Three different atoms in a one-dimensional trap

Atoms A, B and C of masses 4, 2 and 3 move on a continuous line, each in a harmonic trap with ħ = ω = 1. Pairs repel by gδ(x − x′), with g(AB) = 3, g(AC) = 2 and g(BC) = 3. E is the third level of even parity of the internal motion, without the centre of mass's ½.

Bounds are rounded outwards (lower ones down, upper ones up). Gaps come from the printed numbers.

In mass-scaled coordinates this is a plane oscillator, where a pair of reduced mass μ makes a δ line of strength γ = g√μ: 3√(4/3) = 3.4641 for AB, 2√(12/7) = 2.6186 for AC and 3√(6/5) = 3.2863 for BC. Each ordering fills a wedge of angle φ, with cos²φ = (4/3) × (12/7)/4² = 1/7 (67.792°) for BAC, cos²φ = (4/3) × (6/5)/2² = 2/5 (50.768°) for ABC and cos²φ = (12/7) × (6/5)/3² = 8/35 (61.439°) for ACB. Free levels are 1, 3, 3, 3, 5, 5, 5, 5, …, and hard cores on all three pairs give 1 + 180°/50.768° in ABC, so 3 ≤ E ≤ 4.546.

In the free states with (2, 0), (1, 1) and (0, 2) quanta along and across AB, √π V = 3.4641 × [[1, 0, 0], [0, 0, 0], [0, 0, 1/2]] + 2.6186 × [[19/49, −0.1414, 9/49], [−0.1414, 18/49, 0.3888], [9/49, 0.3888, 73/98]] + 3.2863 × [[17/50, −0.0693, 9/25], [−0.0693, 18/25, −0.2771], [9/25, −0.2771, 11/25]] ≈ [[5.597, −0.598, 1.664], [−0.598, 3.328, 0.107], [1.664, 0.107, 5.129]], with eigenvalues 2.976, 3.996 and 7.083, so first order estimates 3 + 3.996/√π = 5.255, beyond even the hard-core value.

Weinstein weakens each line by letting it act on only n Hermite modes. With G their free resolvent, each negative eigenvalue of 1/γ + G(ε) is a level lifted above ε. Take ε = 3.34 and the mode exp(−x²/2), which leaves 2.84 for the motion across. On one line G = Γ(−1.17)/2Γ(−0.67) = −0.70436. Between lines √π G = Σⱼ C(2j, j) 4⁻ʲ cos²ʲφ/(2j + 1 − ε):
AB and AC: −1/2.34 − (1/14)/0.34 + (3/392)/1.66 + (5/5488)/3.66 + 0.000114/5.66 + …, so the whole series gives G = −0.35688
AB and BC: −1/2.34 − (1/5)/0.34 + (3/50)/1.66 + (1/50)/3.66 + (7/1000)/5.66 + …, so G = −0.54855
AC and BC: −1/2.34 − (4/35)/0.34 + (24/1225)/1.66 + (32/8575)/3.66 + 0.000746/5.66 + …, so G = −0.42343.
On AB, AC and BC, 1/γ + G = [[0.28868 − 0.70436, −0.35688, −0.54855], [−0.35688, 0.38188 − 0.70436, −0.42343], [−0.54855, −0.42343, 0.30429 − 0.70436]], with eigenvalues −1.28, −0.016 and 0.154. Of four free levels under 3.34, two can stay, so E ≥ 3.34. At 3.39, [[−0.299, −0.337, −0.500], [−0.337, −0.206, −0.394], [−0.500, −0.394, −0.283]] lifts one of four, too few.

Rayleigh–Ritz with polynomials in each wedge's polar coordinates gives upper bounds. Gaps are relative to the shift from 3, about 1.02.
n | trial functions | lower | upper | gap | time
1 | hard cores | 3.34 | 4.55 | 119% | 0.11 s
2 | 19 | 4.018 | 4.113 | 9.3% | 0.13 s
4 | 61 | 4.02298 | 4.02316 | 0.018% | 0.15 s
8 | 127 | 4.023109 | 4.023145 | 0.0035% | 0.21 s
16 | 271 | 4.023133 | 4.023145 | 0.0012% | 0.39 s
32 | 433 | 4.0231407 | 4.0231441 | 0.00033% | 0.91 s
So 4.0231407 ≤ E ≤ 4.0231441. Eight modes give 3.749 without AB (whose trial ⟨V⟩ is 0.183), 3.858 without AC (whose trial ⟨V⟩ is 0.076) and 3.882 without BC (whose trial ⟨V⟩ is 0.125).

The same methods enclose the other low levels of this symmetry.
level | free | bounds (lower at n = 8) | all cores hard
lowest | 1 | [2.9460, 2.9473] | 1 + 180°/67.792° ≈ 3.655 in BAC
second | 3 | [3.587885, 3.587902] | 1 + 180°/61.439° ≈ 3.930 in ACB
fourth | 3 | [4.8086, 4.8133] | 3 + 180°/67.792° ≈ 5.655 in BAC
fifth | 5 | [5.549177, 5.549214] | 3 + 180°/61.439° ≈ 5.930 in ACB
sixth | 5 | [5.657219, 5.657247] | 1 + 360°/67.792° ≈ 6.310 in BAC

Scaling all couplings:
g(AB), g(AC), g(BC) | lower at n = 16 | upper
0.3, 0.2, 0.3 | 3.2060481 | 3.2060490
1.5, 1, 1.5 | 3.730473 | 3.730485
6, 4, 6 | 4.2453390 | 4.2453434
30, 20, 30 | 4.4771772 | 4.4771777